What an optimal T2′ certificate looks like

Example 1: lithium acetylide, in cc-pVDZ

Lithium acetylide (C₂HLi, SMILES [Li]C#C, with its heavy atoms numbered from the left). Its nuclei are fixed at these points, in Å:
Li 0 0 2.091
C2 0 0 0.25
C3 0 0 −0.959
H 0 0 −2.019
We keep 10 electrons in 44 localized RHF/cc-pVDZ orbitals, and freeze 6 core electrons. Filled in Hartree–Fock: 1 = σ(Li–C2), 2 = σ(C2–C3), 3 = πx(C2–C3), 4 = πy(C2–C3), 5 = σ(C3–H). Empty: 6 = sp(Li), 7 = px(Li), 8 = py(Li), 9 = σ*(Li–C2), 10 = σ*(C2–C3), 11 = πx*(C2–C3), 12 = πy*(C2–C3), 13 = σ*(C3–H). Outer (empty, and beyond the valence shells): 14–22 = s, px, py, pz, dxy, dyz, dz², dxz, dx²−y² on Li; 23–31 = s, px, py, pz, dxy, dyz, dz², dxz, dx²−y² on C2; 32–40 = s, px, py, pz, dxy, dyz, dz², dxz, dx²−y² on C3; 41–44 = s, px, py, pz on H.

H is the Hamiltonian in these orbitals, defined by its integrals rounded to doubles, and E₀ is its lowest singlet energy, in this finite basis and not the continuum. Energies are in millihartree, measured from the Hartree–Fock energy, rounded to −83.70028 hartree. Hartree–Fock means the solution that our iterations reach, which need not be the lowest. Bounds are proved, rounding errors included, and other numbers are only computed. The bounds are rounded outwards, and the windows between them come from the printed numbers. A solve can stop short of its optimum, usually by under 0.1 millihartree, so two solves of the same program can differ slightly.

A lower bound L comes from a semidefinite program that writes H − L as a sum of squares, plus terms that vanish at this electron number and spin. The P, Q and G conditions supply the squares O†O in which O is a sum of terms a_p a_q (P), of terms a†_p a†_q (Q), or of terms a†_p a_q and a constant (G). The T2′ condition supplies (C + u)†(C + u) + (C + v)(C + v)†, whose three-body parts cancel. Here C is a sum of cubic terms a†_p a_q a_r, and u and v are sums of single annihilators. We use the doublet part of T2′, in which C has spin ½ and is a sum of terms E_pq a_r, where E_pq = a†_p↑ a_q↑ + a†_p↓ a_q↓. The dual program minimizes the energy over one- and two-electron density matrices that give the vanishing terms a zero mean and no allowed square a negative one. No real state need have these relaxed density matrices. A square's mean is a quadratic form in its coefficients, so each condition says that this form's matrix has no negative eigenvalue. To write it, we normal-order the terms with respect to Hartree–Fock, and count distinct products of spin-orbital operators as orthonormal.

An upper bound comes from a trial state, for which we try two or more choices of orbitals and starting point, suggested by a rough solve with T2′, and keep the most promising. Apart from the bound, we compute the state's second-order perturbation correction, from a random sample of its terms if there are too many to sum. After the rough solve, each solve starts near the trial state's density matrices or from an earlier solution, so a relaxed value that hardly affects the lower bound can stay too close to the trial state's.

A selected-CI trial state of about 2 million determinants in natural orbitals gives E₀ ≤ −282.6, and second-order perturbation theory would lower its energy by 1.1. P, Q and G give E₀ ≥ −344.9, so the window between the bounds is 62.3 wide. Adding T2′ gives E₀ ≥ −285.9, a window of 3.3.

Where the energy is. The pair energy of two occupied orbitals is the mean of the terms of H that move an electron from each into the empty orbitals.
pair (a selection) | in the trial state | relaxed, with P, Q and G | relaxed, with T2′ too
1,1: σ(Li–C2), σ(Li–C2) | −23.2 | −30.6 | −23.6
2,2: σ(C2–C3), σ(C2–C3) | −12.5 | −21.3 | −12.8
2,3: σ(C2–C3), πx(C2–C3) | −22.0 | −27.7 | −22.3
3,4: πx(C2–C3), πy(C2–C3) | −38.2 | −42.4 | −38.7
4,4: πy(C2–C3), πy(C2–C3) | −23.2 | −28.3 | −23.5
5,5: σ(C3–H), σ(C3–H) | −27.2 | −34.4 | −27.6

Where the slack is. The certificate isn't unique, since a conserved quantity such as N̂ times an annihilator can be moved between C and u and v. We move all of those out of C, which makes its coefficients traceless. A block's weight is the sum of its squared coefficients, its rank counts its orthogonal squares that weigh over 1 millihartree, and its slack is the mean of its squares in the trial state. The slacks add up to the window, apart from rounding. A spin multiplet of squares counts once in the rank, and in full in the weight. With T2′, the ranks can depend on how many squares our solver starts with, and need not be what the optimum requires. With P, Q and G alone:
block | rank | weight | slack
singlet P | 764 | 87000 | 11.22
triplet P | 673 | 180000 | 10.97
singlet Q | 6 | 620 | 2.30
triplet Q | 1 | 21 | 0.06
singlet G | 235 | 53000 | 25.98
triplet G | 179 | 27000 | 11.71
With T2′:
block | rank | weight | slack
singlet P | 396 | 32000 | 0.07
triplet P | 363 | 60000 | 0.02
singlet Q | 0 | under 1 | 0.00
triplet Q | 0 | under 1 | 0.00
singlet G | 37 | 3600 | 0.35
triplet G | 34 | 870 | 0.00
T2′ | 60 | 77000 | 2.75

Dressed annihilators. The Hartree–Fock state is annihilated by a_s if s is empty and by a†_s if s is filled. So call a_s the leading term of s, in u if s is empty and in v if it is filled. Let Z be the Gram matrix of the T2′ squares' coefficients, shared equally between the two spins, and let W be its block on the leading terms. Column s of Z W⁻¹ defines a square τ_s with the coefficient 1 on the leading term of s and 0 on the other leading terms. Here W is nearly singular, so in forming the τ_s we don't count the leading terms of 6, 7, 8 and 17. With no repulsion, W could be f − μ on the empty orbitals and μ − f on the filled ones, for the Fock matrix f and a Fermi level μ. The table compares them, for the valence orbitals and one outer orbital of each type. It then gives, in thousandths, the trial state's mean of the leading term's square alone (n_s or 1 − n_s, for one spin), its mean of τ_s, and the mean of τ_s at the relaxed density matrices of P, Q and G, where a negative value is a violation. We start the solver with each W_ss near |f_ss − μ|. We stop it once the bound has settled, so a W_ss that hardly affects the bound can still be well off its optimal value.
orbital (a selection) | f_ss | W_ss | leading term alone | τ_s | τ_s, relaxed
1 σ(Li–C2) | −444 | 219 | 25.9 | 0.51 | −8.7
2 σ(C2–C3) | −895 | 592 | 14.4 | 0.24 | −9.9
3 πx(C2–C3) | −324 | 152 | 44.6 | 0.68 | −5.2
4 πy(C2–C3) | −324 | 152 | 44.6 | 0.68 | −5.2
5 σ(C3–H) | −682 | 442 | 19.1 | 0.24 | −9.1
6 sp(Li) | 15 | 17 | 0.8 | – | –
7 px(Li) | 91 | 29 | 2.4 | – | –
8 py(Li) | 91 | 29 | 2.4 | – | –
9 σ*(Li–C2) | 266 | 144 | 8.1 | 0.14 | 0.3
10 σ*(C2–C3) | 1291 | 970 | 9.5 | 0.09 | −3.3
11 πx*(C2–C3) | 402 | 174 | 35.2 | 0.45 | −9.7
12 πy*(C2–C3) | 402 | 174 | 35.2 | 0.45 | −9.7
13 σ*(C3–H) | 727 | 464 | 11.1 | 0.13 | −1.6
14 outer s(Li) | 293 | 190 | 0.5 | 0.09 | 0.2
15 outer px(Li) | 171 | 78 | 0.2 | 0.08 | −0.1
18 outer dxy(Li) | 366 | 235 | 0.2 | 0.02 | 0.0
23 outer s(C2) | 1573 | 1298 | 1.1 | 0.02 | −0.2
24 outer px(C2) | 959 | 716 | 2.1 | 0.04 | −0.4
27 outer dxy(C2) | 1573 | 1295 | 2.3 | 0.03 | −0.9
41 outer s(H) | 577 | 360 | 1.2 | 0.05 | 0.2
42 outer px(H) | 1842 | 1512 | 0.9 | 0.01 | −0.2

Off the diagonal:
orbitals (a selection) | f_st | W_st
2,5 (occupied) | −91 | 78
1,2 (occupied) | −89 | 76
1,5 (occupied) | 25 | −24
38,41 (empty) | 528 | 464
38,44 (empty) | −493 | −483
39,42 (empty) | 410 | 385
30,39 (empty) | 397 | 373

Double excitations. If the state has the amplitude t on the excitation i↑ j↓ → a↑ b↓, then to first order τ_a needs the term −t E_bj a_i and τ_i the term t E_jb a_a, in order to vanish on it. First-order perturbation theory with the diagonal of f gives t = −(ai|bj)/Δ, where Δ = f_aa + f_bb − f_ii − f_jj. The trial state's counterpart is ⟨a†_a↑ a†_b↓ a_j↓ a_i↑⟩.
i,j → a,b (a selection) | (ai|bj) | Δ | first-order t | trial state | coefficient in τ_a | in τ_i
1,1 → 9,9: σ(Li–C2), σ(Li–C2) → σ*(Li–C2), σ*(Li–C2) | 62 | 1420 | −0.044 | −0.046 | 0.047 | −0.038
1,1 → 11,11: σ(Li–C2), σ(Li–C2) → πx*(C2–C3), πx*(C2–C3) | 48 | 1692 | −0.028 | −0.038 | 0.044 | −0.054
1,1 → 12,28: σ(Li–C2), σ(Li–C2) → πy*(C2–C3), outer dyz(C2) | 47 | 3176 | −0.015 | −0.021 | 0.024 | −0.019
1,1 → 29,29: σ(Li–C2), σ(Li–C2) → outer dz²(C2), outer dz²(C2) | 74 | 5354 | −0.014 | −0.017 | 0.018 | −0.016
1,3 → 11,31: σ(Li–C2), πx(C2–C3) → πx*(C2–C3), outer dx²−y²(C2) | 33 | 2743 | −0.012 | −0.015 | 0.018 | −0.013
1,4 → 9,12: σ(Li–C2), πy(C2–C3) → σ*(Li–C2), πy*(C2–C3) | −39 | 1436 | 0.027 | 0.024 | −0.025 | 0.013
2,2 → 10,10: σ(C2–C3), σ(C2–C3) → σ*(C2–C3), σ*(C2–C3) | 132 | 4372 | −0.030 | −0.035 | 0.035 | −0.029
2,3 → 11,10: σ(C2–C3), πx(C2–C3) → πx*(C2–C3), σ*(C2–C3) | 29 | 2912 | −0.010 | −0.018 | 0.019 | −0.012
3,2 → 11,10: πx(C2–C3), σ(C2–C3) → πx*(C2–C3), σ*(C2–C3) | 99 | 2912 | −0.034 | −0.036 | 0.042 | −0.035
3,3 → 11,11: πx(C2–C3), πx(C2–C3) → πx*(C2–C3), πx*(C2–C3) | 129 | 1452 | −0.089 | −0.116 | 0.129 | −0.110
3,3 → 33,33: πx(C2–C3), πx(C2–C3) → outer px(C3), outer px(C3) | 45 | 2222 | −0.020 | −0.019 | 0.024 | −0.015
3,4 → 11,12: πx(C2–C3), πy(C2–C3) → πx*(C2–C3), πy*(C2–C3) | 103 | 1452 | −0.071 | −0.075 | 0.089 | −0.077
4,3 → 11,12: πy(C2–C3), πx(C2–C3) → πx*(C2–C3), πy*(C2–C3) | 13 | 1452 | −0.009 | −0.028 | 0.026 | −0.021
4,5 → 34,13: πy(C2–C3), σ(C3–H) → outer py(C3), σ*(C3–H) | −41 | 2520 | 0.016 | 0.017 | −0.019 | 0.013
5,4 → 12,13: σ(C3–H), πy(C2–C3) → πy*(C2–C3), σ*(C3–H) | −17 | 2135 | 0.008 | 0.017 | −0.017 | 0.012
5,5 → 12,12: σ(C3–H), σ(C3–H) → πy*(C2–C3), πy*(C2–C3) | 31 | 2168 | −0.014 | −0.017 | 0.020 | −0.023
5,5 → 13,13: σ(C3–H), σ(C3–H) → σ*(C3–H), σ*(C3–H) | 156 | 2818 | −0.055 | −0.073 | 0.071 | −0.060
5,5 → 41,41: σ(C3–H), σ(C3–H) → outer s(H), outer s(H) | 38 | 2518 | −0.015 | −0.017 | 0.018 | −0.013
5,5 → 42,42: σ(C3–H), σ(C3–H) → outer px(H), outer px(H) | 81 | 5048 | −0.016 | −0.019 | 0.020 | −0.015

Other terms. These are the largest coefficients of E_pq a_r in some of the τ_s. Before each we give the integral (sr|pq), to which its product with a†_s contributes.

τ_1, led by σ(Li–C2):
p,q,r | (sr|pq) | coefficient
1,1,1: σ(Li–C2), σ(Li–C2), σ(Li–C2) | 593 | −0.12
29,29,1: outer dz²(C2), outer dz²(C2), σ(Li–C2) | 566 | −0.11
26,26,1: outer pz(C2), outer pz(C2), σ(Li–C2) | 387 | −0.11
11,30,1: πx*(C2–C3), outer dxz(C2), σ(Li–C2) | 73 | −0.10
12,28,1: πy*(C2–C3), outer dyz(C2), σ(Li–C2) | 73 | −0.10
9,9,1: σ*(Li–C2), σ*(Li–C2), σ(Li–C2) | 334 | −0.10
10,29,1: σ*(C2–C3), outer dz²(C2), σ(Li–C2) | −41 | 0.09
5,5,1: σ(C3–H), σ(C3–H), σ(Li–C2) | 220 | 0.09

τ_5, led by σ(C3–H):
p,q,r | (sr|pq) | coefficient
44,44,5: outer pz(H), outer pz(H), σ(C3–H) | 655 | −0.18
43,43,5: outer py(H), outer py(H), σ(C3–H) | 637 | −0.17
42,42,5: outer px(H), outer px(H), σ(C3–H) | 637 | −0.17
13,13,5: σ*(C3–H), σ*(C3–H), σ(C3–H) | 663 | −0.16
43,43,13: outer py(H), outer py(H), σ*(C3–H) | −117 | 0.14
42,42,13: outer px(H), outer px(H), σ*(C3–H) | −117 | 0.14
41,13,13: outer s(H), σ*(C3–H), σ*(C3–H) | −28 | 0.12
44,44,13: outer pz(H), outer pz(H), σ*(C3–H) | −98 | 0.10

τ_9, led by σ*(Li–C2):
p,q,r | (sr|pq) | coefficient
14,14,9: outer s(Li), outer s(Li), σ*(Li–C2) | 156 | 0.12
17,17,9: outer pz(Li), outer pz(Li), σ*(Li–C2) | 159 | 0.11
20,20,9: outer dz²(Li), outer dz²(Li), σ*(Li–C2) | 193 | 0.08
14,14,1: outer s(Li), outer s(Li), σ(Li–C2) | 1 | 0.08
20,9,9: outer dz²(Li), σ*(Li–C2), σ*(Li–C2) | 16 | −0.07
17,17,1: outer pz(Li), outer pz(Li), σ(Li–C2) | −5 | 0.07
1,1,1: σ(Li–C2), σ(Li–C2), σ(Li–C2) | −122 | −0.07
19,19,1: outer dyz(Li), outer dyz(Li), σ(Li–C2) | 1 | 0.07

τ_10, led by σ*(C2–C3):
p,q,r | (sr|pq) | coefficient
1,1,1: σ(Li–C2), σ(Li–C2), σ(Li–C2) | −52 | −0.04
11,3,2: πx*(C2–C3), πx(C2–C3), σ(C2–C3) | 99 | 0.04
12,4,2: πy*(C2–C3), πy(C2–C3), σ(C2–C3) | 99 | 0.04
13,13,5: σ*(C3–H), σ*(C3–H), σ(C3–H) | 43 | 0.04
10,2,2: σ*(C2–C3), σ(C2–C3), σ(C2–C3) | 132 | 0.04
5,5,5: σ(C3–H), σ(C3–H), σ(C3–H) | 50 | 0.03
44,44,5: outer pz(H), outer pz(H), σ(C3–H) | 45 | 0.03
10,2,29: σ*(C2–C3), σ(C2–C3), outer dz²(C2) | −13 | 0.03

How the squares rebuild H. The term a†_s↑ a†_p↓ a_q↓ a_r↑ has the coefficient (sr|pq) in H. The T2′ squares supply it through products of a cubic term with a single operator from u or v, which can carry any of the four indices, and through products of two cubic terms. Up to rounding, the parts in each row add up to the integral.
integral (a selection) | value | single s | single r | single p | single q | two cubic terms | P | Q and G
(2,3|2,3) | 77 | 26 | 6 | 26 | 6 | 7 | 1 | 4
(2,3|2,39) | 44 | 8 | 1 | 9 | 20 | 3 | 0 | 3
(2,3|10,11) | 55 | 18 | 13 | 8 | 6 | 7 | 0 | 3
(2,10|2,10) | 132 | 17 | 36 | 17 | 36 | 9 | 3 | 14
(5,13|5,13) | 156 | 27 | 34 | 27 | 34 | 9 | 16 | 8
(5,13|44,13) | −83 | 9 | −4 | −5 | −9 | −32 | −22 | −19
(5,43|13,43) | −69 | −13 | −25 | 1 | −24 | 2 | −11 | 0
(13,42|13,42) | 73 | −3 | 15 | −3 | 15 | −5 | 57 | −3
(13,44|13,44) | 110 | −2 | 37 | −2 | 37 | −6 | 45 | −1

Example 2: triacetylene, in 6-31G

The definitions and methods carry over from above, with every symbol now referring to this example.

Triacetylene (C₆H₂, SMILES C#CC#CC#C, with its heavy atoms numbered from the left). Its nuclei are fixed at these points, in Å:
C1 0 0 3.165
C2 0 0 1.959
C3 0 0 0.608
C4 0 0 −0.608
C5 0 0 −1.959
C6 0 0 −3.165
H7 0 0 4.213
H8 0 0 −4.213
We keep 26 electrons in 52 localized RHF/6-31G orbitals, and freeze 12 core electrons. Filled in Hartree–Fock: 1 = σ(C1–C2), 2 = πx(C1–C2), 3 = πy(C1–C2), 4 = σ(C1–H7), 5 = σ(C2–C3), 6 = σ(C3–C4), 7 = πx(C3–C4), 8 = πy(C3–C4), 9 = σ(C4–C5), 10 = σ(C5–C6), 11 = πx(C5–C6), 12 = πy(C5–C6), 13 = σ(C6–H8). Empty: 14 = σ*(C1–C2), 15 = πx*(C1–C2), 16 = πy*(C1–C2), 17 = σ*(C1–H7), 18 = σ*(C2–C3), 19 = σ*(C3–C4), 20 = πx*(C3–C4), 21 = πy*(C3–C4), 22 = σ*(C4–C5), 23 = σ*(C5–C6), 24 = πx*(C5–C6), 25 = πy*(C5–C6), 26 = σ*(C6–H8). Outer (empty, and beyond the valence shells): 27–30 = s, px, py, pz on C1; 31–34 = s, px, py, pz on C2; 35–38 = s, px, py, pz on C3; 39–42 = s, px, py, pz on C4; 43–46 = s, px, py, pz on C5; 47–50 = s, px, py, pz on C6; 51 = s on H7; 52 = s on H8.

Energies are in millihartree, measured from the Hartree–Fock energy, rounded to −228.10294 hartree.

A selected-CI trial state of about 2 million determinants in localized orbitals gives E₀ ≤ −550.7, and second-order perturbation theory would lower its energy by 18.6. P, Q and G give E₀ ≥ −759.1, so the window between the bounds is 208.4 wide. Adding T2′ gives E₀ ≥ −582.2, a window of 31.5.

Where the energy is.
pair (a selection) | in the trial state | relaxed, with P, Q and G | relaxed, with T2′ too
1,1: σ(C1–C2), σ(C1–C2) | −8.2 | −13.8 | −8.8
2,2: πx(C1–C2), πx(C1–C2) | −20.1 | −24.3 | −21.1
2,3: πx(C1–C2), πy(C1–C2) | −29.4 | −36.3 | −31.3
3,5: πy(C1–C2), σ(C2–C3) | −6.9 | −12.0 | −7.9
5,5: σ(C2–C3), σ(C2–C3) | −11.8 | −19.4 | −12.5
6,6: σ(C3–C4), σ(C3–C4) | −8.5 | −14.6 | −9.2
6,8: σ(C3–C4), πy(C3–C4) | −16.8 | −23.7 | −18.1
7,7: πx(C3–C4), πx(C3–C4) | −19.2 | −24.4 | −20.1
7,8: πx(C3–C4), πy(C3–C4) | −28.3 | −35.8 | −30.2
10,12: σ(C5–C6), πy(C5–C6) | −16.6 | −22.8 | −17.9
13,13: σ(C6–H8), σ(C6–H8) | −17.3 | −24.0 | −18.2

Where the slack is. With P, Q and G alone:
block | rank | weight | slack
singlet P | 700 | 38000 | 20.01
triplet P | 542 | 64000 | 15.57
singlet Q | 42 | 2500 | 12.94
triplet Q | 9 | 230 | 1.36
singlet G | 452 | 67000 | 121.87
triplet G | 247 | 30000 | 36.58
With T2′:
block | rank | weight | slack
singlet P | 243 | 12000 | 0.34
triplet P | 177 | 11000 | 0.03
singlet Q | 5 | 230 | 0.11
triplet Q | 0 | under 1 | 0.00
singlet G | 32 | 5600 | 3.84
triplet G | 10 | 290 | 0.00
T2′ | 56 | 86000 | 27.09

Dressed annihilators.
orbital (a selection) | f_ss | W_ss | leading term alone | τ_s | τ_s, relaxed
1 σ(C1–C2) | −1000 | 611 | 10.2 | 0.83 | −9.0
2 πx(C1–C2) | −433 | 152 | 37.1 | 2.27 | −9.4
3 πy(C1–C2) | −433 | 152 | 37.1 | 2.27 | −9.4
4 σ(C1–H7) | −761 | 429 | 12.4 | 0.80 | −8.8
5 σ(C2–C3) | −916 | 537 | 11.4 | 1.10 | −14.2
6 σ(C3–C4) | −994 | 602 | 10.5 | 0.93 | −10.2
7 πx(C3–C4) | −443 | 157 | 37.2 | 2.73 | −12.1
8 πy(C3–C4) | −443 | 157 | 37.2 | 2.73 | −12.1
9 σ(C4–C5) | −916 | 537 | 11.4 | 1.10 | −14.1
10 σ(C5–C6) | −1000 | 611 | 10.2 | 0.82 | −9.0
11 πx(C5–C6) | −433 | 152 | 37.1 | 2.27 | −9.3
12 πy(C5–C6) | −433 | 152 | 37.1 | 2.27 | −9.3
13 σ(C6–H8) | −761 | 429 | 12.4 | 0.80 | −8.8
14 σ*(C1–C2) | 1232 | 1063 | 8.3 | 0.49 | −4.7
15 πx*(C1–C2) | 312 | 238 | 33.4 | 2.44 | −12.5
16 πy*(C1–C2) | 312 | 238 | 33.4 | 2.44 | −12.5
17 σ*(C1–H7) | 680 | 559 | 9.5 | 0.53 | −2.6
18 σ*(C2–C3) | 886 | 724 | 9.9 | 0.82 | −7.8
19 σ*(C3–C4) | 1204 | 1030 | 8.5 | 0.56 | −5.3
20 πx*(C3–C4) | 340 | 255 | 33.5 | 3.16 | −16.4
21 πy*(C3–C4) | 340 | 255 | 33.5 | 3.16 | −16.4
22 σ*(C4–C5) | 886 | 724 | 9.9 | 0.82 | −7.8
23 σ*(C5–C6) | 1232 | 1062 | 8.3 | 0.50 | −4.7
24 πx*(C5–C6) | 312 | 238 | 33.4 | 2.44 | −12.4
25 πy*(C5–C6) | 312 | 238 | 33.4 | 2.44 | −12.4
26 σ*(C6–H8) | 680 | 558 | 9.5 | 0.53 | −2.6
27 outer s(C1) | 1086 | 963 | 1.4 | 0.21 | −0.6
28 outer px(C1) | 774 | 673 | 2.1 | 0.28 | −0.6
51 outer s(H7) | 724 | 607 | 1.1 | 0.15 | 0.0

Off the diagonal:
orbitals (a selection) | f_st | W_st
9,10 (occupied) | −93 | 82
5,6 (occupied) | −93 | 82
1,4 (occupied) | −82 | 74
7,11 (occupied) | −64 | 47
38,39 (empty) | 406 | 379
26,52 (empty) | 391 | 321
31,38 (empty) | −354 | −331
38,42 (empty) | 322 | 311

Double excitations.
i,j → a,b (a selection) | (ai|bj) | Δ | first-order t | trial state | coefficient in τ_a | in τ_i
1,1 → 14,14: σ(C1–C2), σ(C1–C2) → σ*(C1–C2), σ*(C1–C2) | 141 | 4464 | −0.032 | −0.037 | 0.035 | −0.033
2,3 → 15,16: πx(C1–C2), πy(C1–C2) → πx*(C1–C2), πy*(C1–C2) | 108 | 1490 | −0.072 | −0.073 | 0.083 | −0.073
3,2 → 15,16: πy(C1–C2), πx(C1–C2) → πx*(C1–C2), πy*(C1–C2) | 14 | 1490 | −0.009 | −0.032 | 0.029 | −0.025
4,4 → 17,17: σ(C1–H7), σ(C1–H7) → σ*(C1–H7), σ*(C1–H7) | 160 | 2882 | −0.056 | −0.074 | 0.064 | −0.055
4,4 → 51,51: σ(C1–H7), σ(C1–H7) → outer s(H7), outer s(H7) | 65 | 2970 | −0.022 | −0.023 | 0.021 | −0.020
6,6 → 19,19: σ(C3–C4), σ(C3–C4) → σ*(C3–C4), σ*(C3–C4) | 144 | 4396 | −0.033 | −0.039 | 0.037 | −0.034
6,7 → 19,20: σ(C3–C4), πx(C3–C4) → σ*(C3–C4), πx*(C3–C4) | 107 | 2981 | −0.036 | −0.038 | 0.037 | −0.035
7,8 → 20,21: πx(C3–C4), πy(C3–C4) → πx*(C3–C4), πy*(C3–C4) | 106 | 1566 | −0.068 | −0.069 | 0.081 | −0.073
8,6 → 19,21: πy(C3–C4), σ(C3–C4) → σ*(C3–C4), πy*(C3–C4) | 30 | 2981 | −0.010 | −0.020 | 0.016 | −0.020
8,7 → 20,21: πy(C3–C4), πx(C3–C4) → πx*(C3–C4), πy*(C3–C4) | 14 | 1566 | −0.009 | −0.029 | 0.027 | −0.025
8,8 → 21,21: πy(C3–C4), πy(C3–C4) → πy*(C3–C4), πy*(C3–C4) | 133 | 1566 | −0.085 | −0.114 | 0.120 | −0.108
9,9 → 22,22: σ(C4–C5), σ(C4–C5) → σ*(C4–C5), σ*(C4–C5) | 156 | 3604 | −0.043 | −0.055 | 0.053 | −0.047
10,12 → 23,25: σ(C5–C6), πy(C5–C6) → σ*(C5–C6), πy*(C5–C6) | 106 | 2977 | −0.036 | −0.038 | 0.036 | −0.033
11,10 → 23,24: πx(C5–C6), σ(C5–C6) → σ*(C5–C6), πx*(C5–C6) | 30 | 2977 | −0.010 | −0.020 | 0.015 | −0.019
11,11 → 24,24: πx(C5–C6), πx(C5–C6) → πx*(C5–C6), πx*(C5–C6) | 136 | 1490 | −0.091 | −0.121 | 0.123 | −0.108
12,8 → 21,25: πy(C5–C6), πy(C3–C4) → πy*(C3–C4), πy*(C5–C6) | 13 | 1528 | −0.009 | −0.020 | 0.023 | −0.019

Other terms.

τ_9, led by σ(C4–C5):
p,q,r | (sr|pq) | coefficient
22,22,9: σ*(C4–C5), σ*(C4–C5), σ(C4–C5) | 712 | −0.14
9,9,9: σ(C4–C5), σ(C4–C5), σ(C4–C5) | 739 | −0.11
23,23,22: σ*(C5–C6), σ*(C5–C6), σ*(C4–C5) | −111 | 0.08
42,22,22: outer pz(C4), σ*(C4–C5), σ*(C4–C5) | 61 | −0.07
46,22,22: outer pz(C5), σ*(C4–C5), σ*(C4–C5) | −42 | 0.07
44,44,22: outer px(C5), outer px(C5), σ*(C4–C5) | −74 | 0.06
45,45,22: outer py(C5), outer py(C5), σ*(C4–C5) | −74 | 0.06
25,25,22: πy*(C5–C6), πy*(C5–C6), σ*(C4–C5) | −84 | 0.06

τ_11, led by πx(C5–C6):
p,q,r | (sr|pq) | coefficient
48,48,11: outer px(C6), outer px(C6), πx(C5–C6) | 375 | −0.17
44,44,11: outer px(C5), outer px(C5), πx(C5–C6) | 388 | −0.16
24,24,11: πx*(C5–C6), πx*(C5–C6), πx(C5–C6) | 479 | −0.15
23,23,11: σ*(C5–C6), σ*(C5–C6), πx(C5–C6) | 536 | −0.14
26,26,24: σ*(C6–H8), σ*(C6–H8), πx*(C5–C6) | −118 | 0.14
48,48,24: outer px(C6), outer px(C6), πx*(C5–C6) | −95 | 0.14
47,47,11: outer s(C6), outer s(C6), πx(C5–C6) | 356 | −0.13
10,10,11: σ(C5–C6), σ(C5–C6), πx(C5–C6) | 533 | −0.13

How the squares rebuild H.
integral (a selection) | value | single s | single r | single p | single q | two cubic terms | P | Q and G
(4,51|17,51) | −66 | −13 | −17 | 2 | −19 | 0 | −19 | 0
(5,18|5,18) | 156 | 25 | 38 | 25 | 38 | 0 | 4 | 26
(6,7|6,7) | 73 | 25 | 5 | 25 | 5 | 5 | 0 | 8
(10,12|10,12) | 75 | 26 | 5 | 26 | 5 | 5 | 0 | 8
(13,26|13,26) | 160 | 25 | 39 | 25 | 39 | −1 | 16 | 16
(13,26|50,26) | 65 | −64 | −1 | 7 | 4 | 50 | 48 | 22
(17,51|17,51) | 83 | −8 | −2 | −8 | −2 | 0 | 102 | 1
(39,40|39,40) | 75 | 1 | 2 | 1 | 2 | 9 | 60 | 0

Example 3: trimethylamine with its C1–N, N–C3 and N–C4 bonds stretched to 3.15 Å, in 6-31G

The definitions and methods carry over from above, with every symbol now referring to this example.

Trimethylamine (C₃H₉N, SMILES CN(C)C, with its heavy atoms numbered from the left), with its C1–N, N–C3 and N–C4 bonds stretched from 1.45 to 3.15 Å. Its nuclei are fixed at these points, in Å:
C1 −1.502 0.168 −2.601
N 0 −0.782 0
C3 −1.502 0.168 2.601
C4 3.003 0.168 0
H5 −0.985 −0.225 −3.475
H6 −1.552 1.266 −2.688
H7 −2.517 −0.225 −2.591
H8 −0.985 −0.225 3.475
H9 −1.552 1.266 2.688
H10 −2.517 −0.225 2.591
H11 3.502 −0.225 −0.884
H12 3.502 −0.225 0.884
H13 3.104 1.266 0
We keep 26 electrons in 50 localized RHF/6-31G orbitals, and freeze 8 core electrons. Filled in Hartree–Fock: 1 = σ(C1–N–C3), 2 = σ(C1–H5), 3 = σ(C1–H6), 4 = σ(C1–H7), 5 = s(N), 6 = p(N), 7 = σ(N–C4), 8 = σ(C3–H8), 9 = σ(C3–H9), 10 = σ(C3–H10), 11 = σ(C4–H11), 12 = σ(C4–H12), 13 = σ(C4–H13). Empty: 14 = σ*(C1–N–C3), 15 = p(C1) + p(C3) − p(C4), 16 = σ*(C1–H5), 17 = σ*(C1–H6), 18 = σ*(C1–H7), 19 = σ*(N–C4), 20 = σ*(C3–H8), 21 = σ*(C3–H9), 22 = σ*(C3–H10), 23 = σ*(C4–H11), 24 = σ*(C4–H12), 25 = σ*(C4–H13). Outer (empty, and beyond the valence shells): 26–29 = s, px, py, pz on C1; 30–33 = s, px, py, pz on N; 34–37 = s, px, py, pz on C3; 38–41 = s, px, py, pz on C4; 42 = s on H5; 43 = s on H6; 44 = s on H7; 45 = s on H8; 46 = s on H9; 47 = s on H10; 48 = s on H11; 49 = s on H12; 50 = s on H13.

Energies are in millihartree, measured from the Hartree–Fock energy, rounded to −172.50017 hartree.

A selected-CI trial state of about 500,000 determinants in atom-centred orbitals gives E₀ ≤ −773.3, and second-order perturbation theory would lower its energy by 24.9. P, Q and G give E₀ ≥ −922.8, so the window between the bounds is 149.5 wide. Adding T2′ gives E₀ ≥ −815.6, a window of 42.3.

Where the energy is.
pair (a selection) | in the trial state | relaxed, with P, Q and G | relaxed, with T2′ too
1,1: σ(C1–N–C3), σ(C1–N–C3) | −31.6 | −39.6 | −31.7
1,6: σ(C1–N–C3), p(N) | −2.7 | −8.7 | −4.2
1,7: σ(C1–N–C3), σ(N–C4) | −11.4 | −27.4 | −13.5
5,5: s(N), s(N) | −5.6 | −11.9 | −7.4
5,6: s(N), p(N) | −4.9 | −8.2 | −5.8
6,7: p(N), σ(N–C4) | −2.6 | −8.5 | −4.1
7,7: σ(N–C4), σ(N–C4) | −32.5 | −40.6 | −32.4
8,8: σ(C3–H8), σ(C3–H8) | −16.6 | −22.7 | −18.3
9,9: σ(C3–H9), σ(C3–H9) | −17.0 | −23.0 | −18.6
11,11: σ(C4–H11), σ(C4–H11) | −16.7 | −22.7 | −18.4
11,13: σ(C4–H11), σ(C4–H13) | −5.2 | −8.1 | −7.0
13,13: σ(C4–H13), σ(C4–H13) | −17.1 | −23.0 | −18.7

Where the slack is. With P, Q and G alone:
block | rank | weight | slack
singlet P | 539 | 28000 | 21.41
triplet P | 489 | 53000 | 13.06
singlet Q | 25 | 2700 | 9.54
triplet Q | 3 | 30 | 0.15
singlet G | 258 | 52000 | 76.80
triplet G | 184 | 25000 | 28.49
With T2′:
block | rank | weight | slack
singlet P | 143 | 12000 | 1.16
triplet P | 96 | 6900 | 0.05
singlet Q | 10 | 870 | 0.44
triplet Q | 0 | under 1 | 0.00
singlet G | 38 | 5700 | 3.79
triplet G | 3 | 14 | 0.00
T2′ | 58 | 71000 | 36.77

Dressed annihilators. Here W is nearly singular, so in forming the τ_s we don't count the leading terms of 6 and 15.
orbital (a selection) | f_ss | W_ss | leading term alone | τ_s | τ_s, relaxed
1 σ(C1–N–C3) | −236 | 15 | 415.2 | 23.98 | −57.9
2 σ(C1–H5) | −688 | 296 | 12.2 | 1.75 | −6.6
3 σ(C1–H6) | −680 | 289 | 12.6 | 1.77 | −6.7
4 σ(C1–H7) | −688 | 296 | 12.2 | 1.74 | −6.6
5 s(N) | −918 | 201 | 6.6 | 2.69 | −15.8
6 p(N) | −407 | 7 | 493.0 | – | –
7 σ(N–C4) | −236 | 14 | 419.0 | 24.82 | −58.2
8 σ(C3–H8) | −688 | 296 | 12.2 | 1.71 | −6.6
9 σ(C3–H9) | −680 | 289 | 12.7 | 1.75 | −6.7
10 σ(C3–H10) | −688 | 296 | 12.2 | 1.72 | −6.6
11 σ(C4–H11) | −688 | 297 | 11.8 | 1.68 | −6.4
12 σ(C4–H12) | −688 | 297 | 11.8 | 1.64 | −6.4
13 σ(C4–H13) | −680 | 290 | 12.3 | 1.67 | −6.5
14 σ*(C1–N–C3) | 64 | 24 | 407.3 | 16.56 | −48.4
15 p(C1) + p(C3) − p(C4) | −38 | 19 | 484.6 | – | –
16 σ*(C1–H5) | 614 | 544 | 9.9 | 1.05 | −4.0
17 σ*(C1–H6) | 599 | 530 | 10.4 | 1.09 | −4.2
18 σ*(C1–H7) | 614 | 545 | 9.9 | 1.05 | −4.0
19 σ*(N–C4) | 64 | 24 | 409.8 | 16.13 | −48.4
20 σ*(C3–H8) | 614 | 543 | 9.9 | 1.05 | −4.0
21 σ*(C3–H9) | 599 | 530 | 10.4 | 1.09 | −4.2
22 σ*(C3–H10) | 614 | 544 | 9.9 | 1.05 | −4.1
23 σ*(C4–H11) | 614 | 545 | 9.9 | 1.03 | −4.0
24 σ*(C4–H12) | 614 | 545 | 9.9 | 1.03 | −4.0
25 σ*(C4–H13) | 599 | 530 | 10.4 | 1.05 | −4.1
26 outer s(C1) | 1142 | 1013 | 1.1 | 0.34 | −0.5
27 outer px(C1) | 777 | 699 | 2.1 | 0.58 | −1.0
30 outer s(N) | 1089 | 850 | 4.4 | 0.79 | −3.0
31 outer px(N) | 1039 | 790 | 4.5 | 0.54 | −2.7
42 outer s(H5) | 875 | 716 | 1.0 | 0.32 | −0.1

Off the diagonal:
orbitals (a selection) | f_st | W_st
11,12 (occupied) | −122 | 100
12,13 (occupied) | −121 | 98
1,9 (occupied) | −10 | 11
23,48 (empty) | 394 | 328
25,50 (empty) | 387 | 320
25,40 (empty) | −153 | −122
18,27 (empty) | 140 | 112

Double excitations.
i,j → a,b (a selection) | (ai|bj) | Δ | first-order t | trial state | coefficient in τ_a | in τ_i
1,1 → 14,14: σ(C1–N–C3), σ(C1–N–C3) → σ*(C1–N–C3), σ*(C1–N–C3) | 122 | 600 | −0.203 | −0.260 | 0.237 | −0.209
1,6 → 14,15: σ(C1–N–C3), p(N) → σ*(C1–N–C3), [p(C1) + p(C3) − p(C4)] | 26 | 669 | −0.039 | −0.027 | 0.016 | −0.030
5,1 → 14,30: s(N), σ(C1–N–C3) → σ*(C1–N–C3), outer s(N) | 5 | 2307 | −0.002 | −0.013 | −0.007 | −0.007
5,5 → 30,30: s(N), s(N) → outer s(N), outer s(N) | 88 | 4014 | −0.022 | −0.026 | 0.018 | −0.027
5,6 → 30,32: s(N), p(N) → outer s(N), outer py(N) | 97 | 3384 | −0.029 | −0.016 | 0.040 | −0.042
6,1 → 14,15: p(N), σ(C1–N–C3) → σ*(C1–N–C3), [p(C1) + p(C3) − p(C4)] | 8 | 669 | −0.012 | −0.047 | 0.006 | –
6,6 → 15,15: p(N), p(N) → [p(C1) + p(C3) − p(C4)], [p(C1) + p(C3) − p(C4)] | 9 | 738 | −0.012 | −0.017 | – | –
7,1 → 14,19: σ(N–C4), σ(C1–N–C3) → σ*(C1–N–C3), σ*(N–C4) | −20 | 600 | 0.033 | 0.169 | −0.097 | 0.115
7,1 → 19,14: σ(N–C4), σ(C1–N–C3) → σ*(N–C4), σ*(C1–N–C3) | −80 | 600 | 0.133 | 0.085 | −0.103 | 0.107
7,6 → 15,19: σ(N–C4), p(N) → [p(C1) + p(C3) − p(C4)], σ*(N–C4) | −7 | 669 | 0.010 | 0.047 | – | −0.014
7,7 → 19,19: σ(N–C4), σ(N–C4) → σ*(N–C4), σ*(N–C4) | 124 | 600 | −0.207 | −0.263 | 0.244 | −0.215
7,7 → 19,31: σ(N–C4), σ(N–C4) → σ*(N–C4), outer px(N) | −15 | 1575 | 0.010 | −0.013 | 0.041 | −0.032
8,9 → 20,21: σ(C3–H8), σ(C3–H9) → σ*(C3–H8), σ*(C3–H9) | 40 | 2581 | −0.015 | −0.014 | 0.016 | −0.009
8,10 → 20,22: σ(C3–H8), σ(C3–H10) → σ*(C3–H8), σ*(C3–H10) | 40 | 2604 | −0.015 | −0.014 | 0.016 | −0.009
9,9 → 46,46: σ(C3–H9), σ(C3–H9) → outer s(H9), outer s(H9) | 73 | 3112 | −0.023 | −0.024 | 0.024 | −0.019
11,11 → 23,23: σ(C4–H11), σ(C4–H11) → σ*(C4–H11), σ*(C4–H11) | 156 | 2604 | −0.060 | −0.079 | 0.072 | −0.058
11,13 → 23,25: σ(C4–H11), σ(C4–H13) → σ*(C4–H11), σ*(C4–H13) | 40 | 2581 | −0.015 | −0.014 | 0.016 | −0.008
13,13 → 25,25: σ(C4–H13), σ(C4–H13) → σ*(C4–H13), σ*(C4–H13) | 156 | 2558 | −0.061 | −0.081 | 0.074 | −0.060
13,13 → 50,50: σ(C4–H13), σ(C4–H13) → outer s(H13), outer s(H13) | 73 | 3112 | −0.023 | −0.024 | 0.024 | −0.019

Other terms.

τ_13, led by σ(C4–H13):
p,q,r | (sr|pq) | coefficient
50,50,13: outer s(H13), outer s(H13), σ(C4–H13) | 489 | −0.29
50,25,25: outer s(H13), σ*(C4–H13), σ*(C4–H13) | −36 | 0.26
25,25,13: σ*(C4–H13), σ*(C4–H13), σ(C4–H13) | 629 | −0.26
50,25,50: outer s(H13), σ*(C4–H13), outer s(H13) | −74 | 0.25
13,13,13: σ(C4–H13), σ(C4–H13), σ(C4–H13) | 681 | −0.22
50,50,25: outer s(H13), outer s(H13), σ*(C4–H13) | −114 | 0.19
50,13,50: outer s(H13), σ(C4–H13), outer s(H13) | 73 | −0.12
25,50,13: σ*(C4–H13), outer s(H13), σ(C4–H13) | 124 | −0.10

τ_14, led by σ*(C1–N–C3):
p,q,r | (sr|pq) | coefficient
5,14,5: s(N), σ*(C1–N–C3), s(N) | 99 | 0.65
5,1,5: s(N), σ(C1–N–C3), s(N) | −59 | −0.57
5,5,1: s(N), s(N), σ(C1–N–C3) | −202 | −0.43
34,34,15: outer s(C3), outer s(C3), [p(C1) + p(C3) − p(C4)] | −74 | −0.41
26,26,15: outer s(C1), outer s(C1), [p(C1) + p(C3) − p(C4)] | 74 | 0.40
9,9,15: σ(C3–H9), σ(C3–H9), [p(C1) + p(C3) − p(C4)] | −87 | −0.38
10,10,15: σ(C3–H10), σ(C3–H10), [p(C1) + p(C3) − p(C4)] | −87 | −0.38
21,21,15: σ*(C3–H9), σ*(C3–H9), [p(C1) + p(C3) − p(C4)] | −85 | −0.38

τ_19, led by σ*(N–C4):
p,q,r | (sr|pq) | coefficient
5,19,5: s(N), σ*(N–C4), s(N) | 98 | 0.65
5,7,5: s(N), σ(N–C4), s(N) | 59 | 0.57
38,38,15: outer s(C4), outer s(C4), [p(C1) + p(C3) − p(C4)] | −85 | −0.46
13,13,15: σ(C4–H13), σ(C4–H13), [p(C1) + p(C3) − p(C4)] | −100 | −0.44
25,25,15: σ*(C4–H13), σ*(C4–H13), [p(C1) + p(C3) − p(C4)] | −98 | −0.44
24,24,15: σ*(C4–H12), σ*(C4–H12), [p(C1) + p(C3) − p(C4)] | −99 | −0.44
12,12,15: σ(C4–H12), σ(C4–H12), [p(C1) + p(C3) − p(C4)] | −101 | −0.44
23,23,15: σ*(C4–H11), σ*(C4–H11), [p(C1) + p(C3) − p(C4)] | −99 | −0.44

How the squares rebuild H.
integral (a selection) | value | single s | single r | single p | single q | two cubic terms | P | Q and G
(1,5|14,5) | −59 | 0 | −17 | −1 | −18 | −11 | 0 | −11
(5,6|5,6) | 134 | 40 | 2 | 40 | 2 | 26 | 2 | 22
(5,6|30,32) | 94 | 28 | 4 | 4 | 33 | 21 | 4 | 1
(5,7|5,19) | 59 | 17 | 0 | 18 | 1 | 11 | 0 | 11
(5,30|14,33) | 88 | 7 | 27 | 1 | 23 | 7 | 1 | 21
(6,32|14,33) | 92 | 1 | 34 | 1 | 32 | 10 | 2 | 12
(11,23|11,23) | 156 | 17 | 43 | 17 | 43 | 2 | 14 | 19
(13,25|13,25) | 156 | 17 | 43 | 17 | 43 | 4 | 14 | 18
(14,33|14,33) | 107 | 0 | 31 | 0 | 31 | 10 | 22 | 11
(14,33|19,31) | 85 | 1 | 29 | 1 | 29 | 13 | 1 | 11